Classical Heisenberg spins on the checkerboard lattice, with J₁, J₂, J₂′, J₄ and J₅′

The infinite checkerboard lattice consists of the integer points (x, y) with x + y odd, with metric R² = x² + y². Only symmetries that also keep the grid of points with x and y both even count. Each site has a classical unit vector S in three dimensions, and H = Σ J Sᵢ·Sⱼ, counting each pair once, with couplings labelled by symmetry class.

class | R² | example | pairs per site
1 | 2 | (1,0) to (0,1) | 2
2 | 4 | (−1,0) to (1,0) | 1
2′ | 4 | (0,1) to (2,1) | 1
4 | 10 | (3,0) to (0,1) | 4
5′ | 16 | (0,1) to (4,1) | 1

Bound the ground-state energy per site, E₀, for (J₁, J₂, J₂′, J₄, J₅′) = (−10, 6, 6, −1, −1), (−3, −2, −2, 1, −1), (8, −2, 6, −2, 1) and (3, 1, 2, 1, −1).

The Luttinger–Tisza method relaxes |S| = 1 on every site to ⟨|S|²⟩ = 1 on average. The energy is then a quadratic form in Fourier modes, so E₀ ≥ min λ(k), where λ is the lowest eigenvalue of Λ = ½ Σ J e^(ik·r), summed over the separations r from one sublattice to another. Here k·r = ux + vy, and the sublattices are those of (0,1) and (1,0). The nonzero upper entries are
Λ₁₁ = J₂ cos 2v + J₂′ cos 2u + J₅′ cos 4u
Λ₁₂ = 2J₁ cos u cos v + 2J₄(cos 3u cos v + cos u cos 3v)
Λ₂₂ = J₂ cos 2u + J₂′ cos 2v + J₅′ cos 4v

Symmetric points of the zone, with some exact eigenvalues, are:
k₁ = (0°, 0°): J₂ + J₂′ + J₅′ − 2J₁ − 4J₄, 2J₁ + J₂ + J₂′ + 4J₄ + J₅′
k₂ = (90°, 0°): J₂ − J₂′ + J₅′, J₂′ + J₅′ − J₂
k₃ = (90°, 90°): J₅′ − J₂ − J₂′ (×2)

For (−10, 6, 6, −1, −1), in terms of each class's mean C = ⟨Sᵢ·Sⱼ⟩, the energy per site is E = −20C₁ + 6C₂ + 6C₂′ − 4C₄ − C₅′ ≥ −37. A squared sum of the spins a, b, c, … of a cluster is never negative, and averaging it over the cluster's symmetry images constrains these means. Brackets give the classes of its pairs.
On the 4-site cluster a (1,0), b (−2,1), c (0,1), d (1,2) [ac, cd in class 1; ad, bc in 2′; ab, bd in 4], ⟨|a − b − c + d|²⟩ = 4 − 4C₁ + 4C₂′ − 4C₄, so L₁ = 1 − C₁ + C₂′ − C₄ ≥ 0.
On the square a (0,−1), b (−1,0), c (1,0), d (0,1) [ab, ac, bd, cd in 1; ad, bc in 2], ⟨|b + c − a − d|²⟩ = 4 − 8C₁ + 4C₂, so L₂ = 1 − 2C₁ + C₂ ≥ 0.
On the square a (1,0), b (0,1), c (2,1), d (1,2) [ab, ac, bd, cd in 1; ad, bc in 2′], ⟨|a − b − c + d|²⟩ = 4 − 8C₁ + 4C₂′, so L₃ = 1 − 2C₁ + C₂′ ≥ 0. So E + 13 = 4L₁ + 6L₂ + 2L₃ + (1 − C₅′) ≥ 0.
In floating point, λ = −13, −1, −13 at the symmetric points. The least found is −13, at k₁ and k₃.
Collinear spins at azimuth k·r + φ on the site at r (one φ for each sublattice), with k = (0°, 180°), φ = (0°, 180°), all at polar angle 90° (as whenever none is given), have C = (1, 1, 1, 1, 1) and E = −13. So E₀ = −13. Relative to the size of the upper bound, the gaps were 185% (bonds) and 0 (squares).

For (−3, −2, −2, 1, −1), E = −6C₁ − 2C₂ − 2C₂′ + 4C₄ − C₅′ ≥ −15.
On the parallelogram a (−1,0), b (1,0), c (0,1), d (2,1) [ac, bc, bd in 1; ab in 2; cd in 2′; ad in 4], ⟨|b + c − a − d|²⟩ = 4 − 2C₁ − 2C₂ − 2C₂′ + 2C₄, so L₄ = 2 − C₁ − C₂ − C₂′ + C₄ ≥ 0.
On a (1,0), b (3,0), c (0,1), d (4,1) [ac, bd in 1; ab in 2; ad, bc in 4; cd in 5′], ⟨|a − b − c + d|²⟩ = 4 − 4C₁ − 2C₂ + 4C₄ − 2C₅′, so L₅ = 2 − 2C₁ − C₂ + 2C₄ − C₅′ ≥ 0. So E + 7 = L₂ + 2L₄ + L₅ ≥ 0.
Here λ = −7, −1, 3 at the symmetric points. The least found is −7, at k₁.
Collinear spins with k = (0°, 0°), φ = (0°, 0°) have C = (1, 1, 1, 1, 1) and E = −7. So E₀ = −7. The gaps were 114% (bonds) and 0 (squares).

For (8, −2, 6, −2, 1), E = 16C₁ − 2C₂ + 6C₂′ − 8C₄ + C₅′ ≥ −33.
On the sites of L₃, ⟨|a + b + c + d|²⟩ = 4 + 8C₁ + 4C₂′, so L₆ = 1 + 2C₁ + C₂′ ≥ 0.
On a (0,−1), b (−1,0), c (1,0), d (−2,1), e (0,1), f (1,2) [ab, ac, bd, be, ce, ef in 1; ae, bc in 2; cf, de in 2′; ad, bf in a further class 3, with R² = 8; af, cd, df in 4], ⟨|c + e + 2f − a − b − 2d|²⟩ = 12 + 8C₁ − 4C₂ − 16C₄, so L₇ = 3 + 2C₁ − C₂ − 4C₄ ≥ 0. So E + 13 = 6L₆ + 2L₇ + (1 + C₅′) ≥ 0.
Here λ = −3, −7, −3 at the symmetric points. The least found is −13, at k = (45°, 45°).
Coplanar spins with k = (45°, 45°), φ = (0°, 180°) have C = (−1/2, 0, 0, 1/2, −1) and E = −13. So E₀ = −13. The gaps were 154% (bonds) and 0 (squares). The lower bound used only ⟨|S|²⟩ = 1, so it holds for every mode. The uniform mode has eigenvalue 13, so at magnetization M, E ≥ −13 + 26M², and a field h ≥ 52, which adds −hM, saturates the spins.

For (3, 1, 2, 1, −1), E = 6C₁ + C₂ + 2C₂′ + 4C₄ − C₅′ ≥ −14.
On (1,0), (3,0), (0,1) [ac in 1; ab in 2; bc in 4], ⟨|a + b + 2c|²⟩ = 6 + 4C₁ + 2C₂ + 4C₄, so L₈ = 3 + 2C₁ + C₂ + 2C₄ ≥ 0. So E + 8 = 2L₆ + L₈ + 2(1 + C₄) + (1 − C₅′) ≥ 0.
Here λ = −8, −2, −4 at the symmetric points. The least found is −8, at k₁.
Collinear spins with k = (0°, 0°), φ = (0°, 180°) have C = (−1, 1, 1, −1, 1) and E = −8. So E₀ = −8. The gaps were 75% (bonds) and 0 (squares).